He⁺ in a spherical cavity with a screening cloud and a Neumann wall: local-energy bounds

In atomic units, H = −½∇² − 2/r + 0.5 − (1/54)r² acts in the 3D continuum region r < 3, with ∂ψ/∂r = 0 at r = 3. The terms after the first two are the potential of a uniform cloud of charge −1 that fills the ball. Bound E, the second level with ℓ = 0, from both sides. Levels are counted within that sector.

Bounds are rounded outwards (lower ones down, upper ones up). Gaps come from the printed numbers.

Put r = 3x and write the radial function as f(x). On 0 < x < 1,
  Hf = [−x f″ − 2f′ − (12 − 9x + 3x³)f]/(18x).
The boundary condition is f′(1) = 0. Any such f with one simple node and a bounded local energy e = Hf/f is the second eigenfunction of H − e, with eigenvalue 0, so E lies between the extremes of e. The node is put at x = 5/14. For e to stay finite, f needs f′(0) = −6f(0) (the cusp) and f″(5/14) = −(28/5)f′(5/14).

The simplest choice is f = 67625 − 405750x + 893040x² − 929726x³ + 352212x⁴ = (5 − 14x)(13525 − 43280x + 57424x² − 25158x³). Then e = (7959 − 191816x + 259379x² − 32194x³ − 57424x⁴ + 25158x⁵)/(81150 − 259680x + 344544x² − 150948x³), which is least near x = 0.54 and greatest at x = 1, so −1.64 ≤ E ≤ 0.74.

Degree 5 allows:
  f = (5 − 14x)(875 − 2800x + 4240x² − 3130x³ + 896x⁴) = 4375 − 26250x + 60400x² − 75010x³ + 48300x⁴ − 12544x⁵,
  f′ = −26250 + 120800x − 225030x² + 193200x³ − 62720x⁴,
  f″ = 120800 − 450060x + 579600x² − 250880x³,
  18x·Hf = −8025x − 60930x² + 464595x³ − 799620x⁴ + 404028x⁵ + 112134x⁶ − 144900x⁷ + 37632x⁸,
  e = (−535 − 5560x + 15405x² − 10174x³ − 1552x⁴ + 3130x⁵ − 896x⁶)/(5250 − 16800x + 25440x² − 18780x³ + 5376x⁴).
Expand both polynomials in x^j(1 − x)^(6 − j):
j | numerator | denominator | ratio
0 | −535 | 5250 | −0.10
1 | −8770 | 14700 | −0.60
2 | −20420 | 20190 | −1.01
3 | −14854 | 19980 | −0.74
4 | −3269 | 12426 | −0.26
5 | 114 | 3672 | 0.03
6 | −182 | 486 | −0.37
The denominators are positive, so f has no other zero and e is a weighted mean of the ratios. Rows 2 and 5, rounded outwards, prove −1.02 ≤ E ≤ 0.04. Subdivision sharpens that to −0.64 ≤ E ≤ −0.10, with e least near x = 0.45.

Degree 8 does better:
  f = (5 − 14x)(1000 − 3200x + 5515x² − 6363x³ + 5190x⁴ − 2886x⁵ + 972x⁶ − 147x⁷) = 5000 − 30000x + 72375x² − 109025x³ + 115032x⁴ − 87090x⁵ + 45264x⁶ − 14343x⁷ + 2058x⁸,
  f′ = −30000 + 144750x − 327075x² + 460128x³ − 435450x⁴ + 271584x⁵ − 100401x⁶ + 16464x⁷,
  f″ = 144750 − 654150x + 1380384x² − 1741800x³ + 1357920x⁴ − 602406x⁵ + 115248x⁶,
  18x·Hf = −29250x + 169800x² − 355965x³ + 341091x⁴ − 37845x⁵ − 196695x⁶ + 86220x⁷ + 107487x⁸ − 117270x⁹ + 43029x¹⁰ − 6174x¹¹,
  e = (−1950 + 5860x − 7323x² + 2235x³ + 3735x⁴ − 2655x⁵ − 1686x⁶ + 2445x⁷ − 972x⁸ + 147x⁹)/(6000 − 19200x + 33090x² − 38178x³ + 31140x⁴ − 17316x⁵ + 5832x⁶ − 882x⁷).
Expand both polynomials in x^j(1 − x)^(9 − j):
j | numerator | denominator | ratio
0 | −1950 | 6000 | −0.3250
1 | −11690 | 34800 | −0.3359
2 | −30643 | 95490 | −0.3209
3 | −48746 | 159852 | −0.3049
4 | −54178 | 177762 | −0.3048
5 | −42260 | 135864 | −0.3110
6 | −22201 | 71358 | −0.3111
7 | −7571 | 24738 | −0.3060
8 | −1606 | 5130 | −0.3131
9 | −164 | 486 | −0.3374
Rows 9 and 4, rounded outwards, prove −0.3375 ≤ E ≤ −0.3047.

The next level in the sector is Δ ≈ 1.76 higher. Polynomials that share a numerical solution's node, near x = 0.3565, are fitted to flatten e about its energy. Checked exactly, they give:
degree | lower | upper | gap/Δ | seconds
6 | −0.350 | −0.251 | 0.056 | 0.01
8 | −0.3190 | −0.3171 | 0.0011 | 0.02
10 | −0.318181 | −0.318167 | 8.0e-6 | 0.03
12 | −0.318173773 | −0.318173706 | 3.8e-8 | 0.03

At E ≈ −0.3182 the eigenfunction's series begins 1 − 6x + 14.5x² − 21.8x³ + 23.6x⁴ − 19.5x⁵, and f/5000 begins 1 − 6x + 14.5x² − 21.8x³ + 23.0x⁴ − 17.4x⁵. The printed f of degree 8 has ⟨r⟩ ≈ 2.273, against 2.277 for the eigenfunction (both uncertified). Its bounds are 0.019 Δ apart, while its mean energy is only 3.6e-6 Δ above E (from unrounded values). With the node held at 5/14, the fit of degree 12 gives only −0.329 ≤ E ≤ −0.316, a gap of 0.0074 Δ.

Local-energy bounds on the lowest level at four values of ℓ:
ℓ | lower | upper
0 | −1.5196 | −1.5195
1 | −0.2890 | −0.2889
2 | 0.1645 | 0.1646
3 | 0.7045 | 0.7046
So E lies above the lowest level of ℓ = 0, and below every level of ℓ = 1, 2 and 3.